Density-matrix bounds for H₃POH⁺ as the orbital space grows

The model geometry is Cs, with these bond lengths in Å: P–O 1.57; O–H1 0.97; P–H2 1.40; P–H3, P–H4 1.40. Angles: H2–P–O 105°, H3–P–O 113°, H1–O–P 123°. Dihedrals: H3–P–O–H1 61°, H2–P–O–H1 180°. H(M) is the Coulomb Hamiltonian of 10 electrons in the 5 highest filled orbitals of restricted Hartree–Fock/cc-pVDZ and the first M − 5 of their MP2 natural virtual orbitals, with 8 inner orbitals (7 a′, 1 a″) kept full. This finite model is defined by its integrals in double precision, and its lower bounds say nothing about the continuum.

Orbitals (Cs labels; main atomic weights; outer means beyond the valence shells):
1 (a′): σ(P–O, O–H1); O 2p 49%, P 3p 18%, H3/H4 1s 12%
2 (a″): mixed; P 3p 39%, O 2p 35%
3 (a′): σ(P–H2); O 2p 41%, P 3p 34%
4 (a′): mixed; O 2p 44%, P 3p 18%, H2 1s 17%
5 (a″): mixed; O 2p 61%, H3/H4 1s 28%
6 (a′): partly outer
7 (a″): partly outer O p
8 (a′): σ*(P–O, O–H1); H1 1s 26%, O 2p 24%, P 3p 23%, non-valence 16%
9 (a′): σ*(P–H2); P 3p 29%, H2 1s 17%, H3/H4 1s 10%, non-valence 31%
10 (a′): σ*(P–H); H3/H4 1s 29%, P 3s 21%, H2 1s 21%, non-valence 10%
11 (a″): partly outer

E(M) is its lowest singlet eigenvalue, in millihartree (mEh) from the Hartree–Fock determinant Φ, at −417.6684 hartree. How tight are the lower bounds at M = 7, 8, 9, 10 and 11, and does a bound for one space hold in the next?

Energy bounds are rounded outwards (lower ones down, upper ones up), and the tabulated MP2, CCSD and CCSD(T) energies towards E. The gaps and percentages that follow come from the printed numbers.

⟨H⟩ is linear in the one- and two-electron density matrices (the moments), so its minimum under conditions that every state obeys is a lower bound, here certified in interval arithmetic. The minimizing moments are called the optimum. With annihilators a, occupations n = a†a and their total N, ⟨B†B⟩ ≥ 0 for any linear combination B of monomials aa (D), a†a† (Q) or a†a (G). For aaa (T1) or a†aa (T2), the three-electron terms cancel in ⟨B†B + BB†⟩ ≥ 0. The moments are spin-invariant, and obey the sum rules ⟨X(N − 10)⟩ = ⟨XS_z⟩ = 0 for X = 1 or a†a.

The MP2 occupations of orbitals 6 to 11 are 0.020, 0.020, 0.015, 0.0085, 0.0082, 0.0074. Full CI gives the trial states Ψ, which are numerically exact.
M | determinants | totally symmetric singlet functions | distinct moments | E ≤
7 | C(7,5)² = 441 | 104 | 353 | −38.7075
8 | C(8,5)² = 3,136 | 606 | 583 | −67.8146
9 | C(9,5)² = 15,876 | 2,688 | 918 | −75.5342
10 | C(10,5)² = 63,504 | 9,800 | 1,391 | −87.23
11 | C(11,5)² = 213,444 | 30,632 | 1,969 | −100.26

Lower bounds, each with its gap over the correlation energy −E(M) and its seconds (– was not run):
M | DQ | DQG | DQG+T1 | DQG+T1+T2
7 | −126.5 (227%, 0.04) | −39.417 (1.8%, 0.1) | −39.239 (1.4%, 0.2) | −38.7566 (0.13%, 1.4)
8 | −415 (512%, 0.1) | −70.24 (3.6%, 0.2) | −69.365 (2.3%, 0.5) | −67.9394 (0.18%, 4.1)
9 | −463 (513%, 0.3) | −82.97 (9.8%, 0.5) | −78.58 (4.0%, 1.3) | −75.7292 (0.26%, 12)
10 | −920 (955%, 0.9) | −103.65 (19%, 1.1) | −92.19 (5.7%, 3.1) | –
11 | −1177 (1074%, 2.0) | −120.6 (20%, 2.9) | −107.31 (7.0%, 7.2) | –

At M = 7 (moments are uncertified), the DQG optimum violates T1, for example on orbitals 2, 4, 5 [mixed], 6 [partly outer] and 7 [partly outer O p]. Take B₁ = a₅↑a₂↓a₂↑, B₂ = a₇↓a₇↑a₂↑, B₃ = a₇↑a₆↑a₄↓ and B₄ = a₇↓a₇↑a₅↑, with {B₁†, B₃} = 0 (braces are anticommutators).
rounded mean of | Ψ | DQG
{B₁†, B₁} = n₂↑n₂↓n₅↑ + (1−n₂↑)(1−n₂↓)(1−n₅↑) = 1 − n₂↑ − n₂↓ − n₅↑ + n₂↑n₂↓ + n₂↑n₅↑ + n₂↓n₅↑ | 0.99004 | 0.99010
{B₂†, B₂} = n₂↑n₇↑n₇↓ + (1−n₂↑)(1−n₇↑)(1−n₇↓) | 0.00318 | 0.00345
{B₃†, B₃} = n₄↓n₆↑n₇↑ + (1−n₄↓)(1−n₆↑)(1−n₇↑) | 0.00252 | 0.00310
{B₄†, B₄} = n₅↑n₇↑n₇↓ + (1−n₅↑)(1−n₇↑)(1−n₇↓) | 0.00169 | 0.00169
{B₁†, B₂} = [n₂↑ + (1−n₂↑)]a†₂↓a†₅↑a₇↓a₇↑ = a†₂↓a†₅↑a₇↓a₇↑ | 0.02409 | 0.02340
{B₁†, B₄} = [n₅↑ + (1−n₅↑)]a†₂↑a†₂↓a₇↓a₇↑ = a†₂↑a†₂↓a₇↓a₇↑ | −0.02864 | −0.03218
{B₂†, B₃} = −[n₇↑ + (1−n₇↑)]a†₂↑a†₇↓a₆↑a₄↓ = −a†₂↑a†₇↓a₆↑a₄↓ | 0.00031 | 0.00058
{B₂†, B₄} = [n₇↑n₇↓ − (1−n₇↑)(1−n₇↓)]a†₂↑a₅↑ = −(1 − n₇↑ − n₇↓)a†₂↑a₅↑ | −0.00189 | −0.00196
{B₃†, B₄} = −[n₇↑ + (1−n₇↑)]a†₄↓a†₆↑a₇↓a₅↑ = −a†₄↓a†₆↑a₇↓a₅↑ | 0.00054 | 0.00093
For B = B₁ + 14B₂ − 11B₃ + 31B₄, the last column gives ⟨B†B + BB†⟩ = 0.99010 + 196×0.00345 + 121×0.00310 + 961×0.00169 + 28×0.02340 − 62×0.03218 − 308×0.00058 − 868×0.00196 − 682×0.00093 = −0.18865, against 0.33689 in Ψ. Alone, this 4×4 block gives E ≥ −39.411, closing 0.8% of the gap.

At M = 7, the DQG optimum violates T2, for example on orbitals 2, 4, 5 [mixed], 6 [partly outer] and 7 [partly outer O p]. Take B₁ = a†₇↓a₇↑a₆↑, B₂ = a†₄↓a₇↑a₂↑ and B₃ = a†₄↓a₇↑a₅↑.
rounded mean of | Ψ | DQG
{B₁†, B₁} = n₆↑n₇↑(1−n₇↓) + (1−n₆↑)(1−n₇↑)n₇↓ = n₇↓ + n₆↑n₇↑ − n₆↑n₇↓ − n₇↑n₇↓ | 0.00331 | 0.00347
{B₂†, B₂} = n₂↑(1−n₄↓)n₇↑ + (1−n₂↑)n₄↓(1−n₇↑) | 0.00120 | 0.00126
{B₃†, B₃} = (1−n₄↓)n₅↑n₇↑ + n₄↓(1−n₅↑)(1−n₇↑) | 0.00048 | 0.00037
{B₁†, B₂} = [n₇↑ + (1−n₇↑)]a†₄↓a†₆↑a₇↓a₂↑ = a†₄↓a†₆↑a₇↓a₂↑ | −0.00031 | −0.00058
{B₁†, B₃} = [n₇↑ + (1−n₇↑)]a†₄↓a†₆↑a₇↓a₅↑ = a†₄↓a†₆↑a₇↓a₅↑ | −0.00054 | −0.00093
{B₂†, B₃} = [(1−n₄↓)n₇↑ − n₄↓(1−n₇↑)]a†₂↑a₅↑ = −(n₄↓ − n₇↑)a†₂↑a₅↑ | −0.00050 | −0.00055
For B = B₁ + B₂ + 2B₃, the last column gives ⟨B†B + BB†⟩ = 0.00347 + 0.00126 + 4×0.00037 − 2×0.00058 − 4×0.00093 − 4×0.00055 = −0.00087, against 0.00165 in Ψ. Alone, this 3×3 block gives E ≥ −39.409, closing 1.1% of the gap.

At M = 8, the DQG optimum violates T1, for example on orbitals 3 [σ(P–H2)], 4 [mixed], 6 [partly outer] and 8 [σ*(P–O, O–H1)]. Take B₁ = a₈↑a₆↑a₃↑ and B₂ = a₈↑a₆↑a₄↑.
rounded mean of | Ψ | DQG
{B₁†, B₁} = n₃↑n₆↑n₈↑ + (1−n₃↑)(1−n₆↑)(1−n₈↑) = 1 − n₃↑ − n₆↑ − n₈↑ + n₃↑n₆↑ + n₃↑n₈↑ + n₆↑n₈↑ | 0.00061 | 0.00100
{B₂†, B₂} = n₄↑n₆↑n₈↑ + (1−n₄↑)(1−n₆↑)(1−n₈↑) | 0.00054 | 0.00062
{B₁†, B₂} = [n₆↑n₈↑ − (1−n₆↑)(1−n₈↑)]a†₃↑a₄↑ = −(1 − n₆↑ − n₈↑)a†₃↑a₄↑ | −0.00039 | −0.00106
In the last column the cross term's size exceeds the Cauchy–Schwarz limit √(0.00100×0.00062) = 0.00079. For B = B₁ + B₂, ⟨B†B + BB†⟩ = 0.00100 + 0.00062 − 2×0.00106 = −0.00050, against 0.00037 in Ψ. Alone, this 2×2 block gains next to nothing.

At M = 8, the DQG optimum violates T2, for example on orbitals 2, 5 [mixed], 6 [partly outer] and 7 [partly outer O p]. Take B₁ = a†₇↓a₆↑a₅↑, B₂ = a†₆↓a₇↑a₂↑ and B₃ = a†₆↓a₇↑a₅↑, with {B₁†, B₂} = 0.
rounded mean of | Ψ | DQG
{B₁†, B₁} = n₅↑n₆↑(1−n₇↓) + (1−n₅↑)(1−n₆↑)n₇↓ = n₇↓ + n₅↑n₆↑ − n₅↑n₇↓ − n₆↑n₇↓ | 0.00938 | 0.00987
{B₂†, B₂} = n₂↑(1−n₆↓)n₇↑ + (1−n₂↑)n₆↓(1−n₇↑) | 0.00533 | 0.00506
{B₃†, B₃} = n₅↑(1−n₆↓)n₇↑ + (1−n₅↑)n₆↓(1−n₇↑) | 0.00259 | 0.00218
{B₁†, B₃} = −[n₅↑ + (1−n₅↑)]a†₆↑a†₆↓a₇↓a₇↑ = −a†₆↑a†₆↓a₇↓a₇↑ | −0.00139 | −0.00193
{B₂†, B₃} = [(1−n₆↓)n₇↑ − n₆↓(1−n₇↑)]a†₂↑a₅↑ = −(n₆↓ − n₇↑)a†₂↑a₅↑ | −0.00319 | −0.00342
For B = B₁ + 3B₂ + 4B₃, the last column gives ⟨B†B + BB†⟩ = 0.00987 + 9×0.00506 + 16×0.00218 − 8×0.00193 − 24×0.00342 = −0.00723, against 0.01111 in Ψ. Alone, this 3×3 block gains next to nothing.

The best bounds enclose the fall in E at each step. The last two columns name the first trial state that lies below the smaller space's lower bound.
step | at least | at most | undercuts DQG | undercuts DQ
7 → 8 | −38.7566 − (−67.8146) = 29.058 | −38.7075 − (−67.9394) = 29.2319 | M = 8 | none here
8 → 9 | −67.9394 − (−75.5342) = 7.5948 | −67.8146 − (−75.7292) = 7.9146 | M = 9 | none here
9 → 10 | −75.7292 − (−87.23) = 11.5008 | −75.5342 − (−92.19) = 16.6558 | M = 10 | none here
10 → 11 | −92.19 − (−100.26) = 8.07 | −87.23 − (−107.31) = 20.08 | none here | none here
So a bound does not carry over: the best one for M = 7, 8, 9 or 10 is provably false in the next space.

Floating-point approximations, and the side of E(M) on which the bounds put them:
M | MP2 | CCSD | CCSD(T)
7 | −33.2 above | −38.35 above | −38.628 above
8 | −64.6 above | −67.23 above | −67.60 above
9 | −70.7 above | −74.89 above | −75.29 above
10 | −78.6 above | −86.39 above | −86.96 above
11 | −88.5 above | −99.23 above | −99.92 above
With all 39 virtual orbitals, MP2 gives −193.3.